The bottom of a frustrated band on an infinite chain of linked squares

The operator cᵢ† puts a particle on site i. H is the sum of h over all shifts of the site numbers by multiples of 4. Enclose the lowest one-particle energy E₀ for
  (a) h = (c₁†c₂ − 2c₁†c₃ + c₂†c₄ + c₃†c₄ − 2c₄†c₅ + h.c.)
  (b) h = (−2c₁†c₂ − c₁†c₃ + 2c₂†c₄ − c₃†c₄ + 2c₄†c₅ + h.c.) + c₁†c₁ + c₃†c₃ + c₄†c₄
  (c) h = (−2c₁†c₂ + c₁†c₃ − 2c₂†c₄ − 2c₃†c₄ − 2c₄†c₅ + h.c.) − c₂†c₂ − c₃†c₃
  (d) h = (−c₁†c₂ + c₁†c₃ − c₂†c₄ − c₃†c₄ + c₄†c₅ + h.c.) − c₁†c₁ + 2c₂†c₂ − c₃†c₃ − c₄†c₄

Bounds are rounded outwards (lower ones down, upper ones up). Percentages come from the rounded numbers as printed.

(a) For amplitudes that gain a phase z = exp(ik) per cell, H becomes
  [0, 1, −2, −2z⁻¹]
  [1, 0, 0, 1]
  [−2, 0, 0, 1]
  [−2z, 1, 1, 0]
Making every hopping negative can only lower E₀, as replacing ψ by |ψ| shows. The least ratio Hψ/ψ of any positive ψ is then a lower bound (Barta). With all hoppings negative and z = 1, (8, 4, 6, 7) goes to (−30, −15, −23, −26), so E₀ ≥ −23/6 ≥ −3.84.

With the true signs, and x = cos k in [−1, 1], the leading minors of H + 3.4 are
  3.4
  10.56
  22.304
  13.6x + 15.4736 ≥ 1.8736, least at x = −1
The last is never negative and the others are positive, so by Sylvester's criterion E₀ ≥ −3.4. But det(H + 3.3) = 13.2x + 7.8021 is −5.3979 at x = −1, so a level lies below −3.3.

Hence −3.4 ≤ E₀ ≤ −3.3, a gap of 3.0% of the upper bound's depth below the spectrum's mean (at 0). Numerically (uncertified) E₀ ≈ −3.3757, so the upper bound has 76% of the slack.

(b) Now H(z) is
  [1, −2, −1, 2z⁻¹]
  [−2, 0, 0, 2]
  [−1, 0, 1, −1]
  [2z, 2, −1, 1]
With all hoppings negative and z = 1, (7, 8, 3, 7) goes to (−26, −28, −11, −26), so E₀ ≥ −26/7 ≥ −3.72.

With the true signs, the leading minors of H + 3.4 are
  4.4
  10.96
  44.824
  −56.8x + 60.9856 ≥ 4.1856, least at x = 1
So E₀ ≥ −3.4. But det(H + 3.3) = −55.6x + 45.3131 is −10.2869 at x = 1, so a level lies below −3.3.

Hence −3.4 ≤ E₀ ≤ −3.3, a gap of 2.5% of the upper bound's depth below the spectrum's mean (at 3/4). Numerically E₀ ≈ −3.3723, so the upper bound has 72% of the slack.

(c) Now H(z) is
  [0, −2, 1, −2z⁻¹]
  [−2, −1, 0, −2]
  [1, 0, −1, −2]
  [−2z, −2, −2, 0]
With all hoppings negative and z = 1, (8, 8, 7, 9) goes to (−41, −42, −33, −46), so E₀ ≥ −21/4 = −5.25.

With the true signs, the leading minors of H + 4.5 are
  4.5
  11.75
  37.625
  −28x + 30.3125 ≥ 2.3125, least at x = 1
So E₀ ≥ −4.5. But det(H + 4.4) = −27.2x + 19.0816 is −8.1184 at x = 1, so a level lies below −4.4.

Hence −4.5 ≤ E₀ ≤ −4.4, a gap of 2.6% of the upper bound's depth below the spectrum's mean (at −1/2). Numerically E₀ ≈ −4.4790, so the upper bound has 79% of the slack.

(d) Now H(z) is
  [−1, −1, 1, z⁻¹]
  [−1, 2, 0, −1]
  [1, 0, −1, −1]
  [z, −1, −1, −1]
With all hoppings negative and z = 1, (7, 3, 6, 7) goes to (−23, −8, −20, −23), so E₀ ≥ −10/3 ≥ −3.34.

With the true signs, the leading minors of H + 3 are
  2
  9
  13
  −6x + 6 ≥ 0, least at x = 1
So E₀ ≥ −3. The determinant reaches 0. The bounds meet, so E₀ = −3.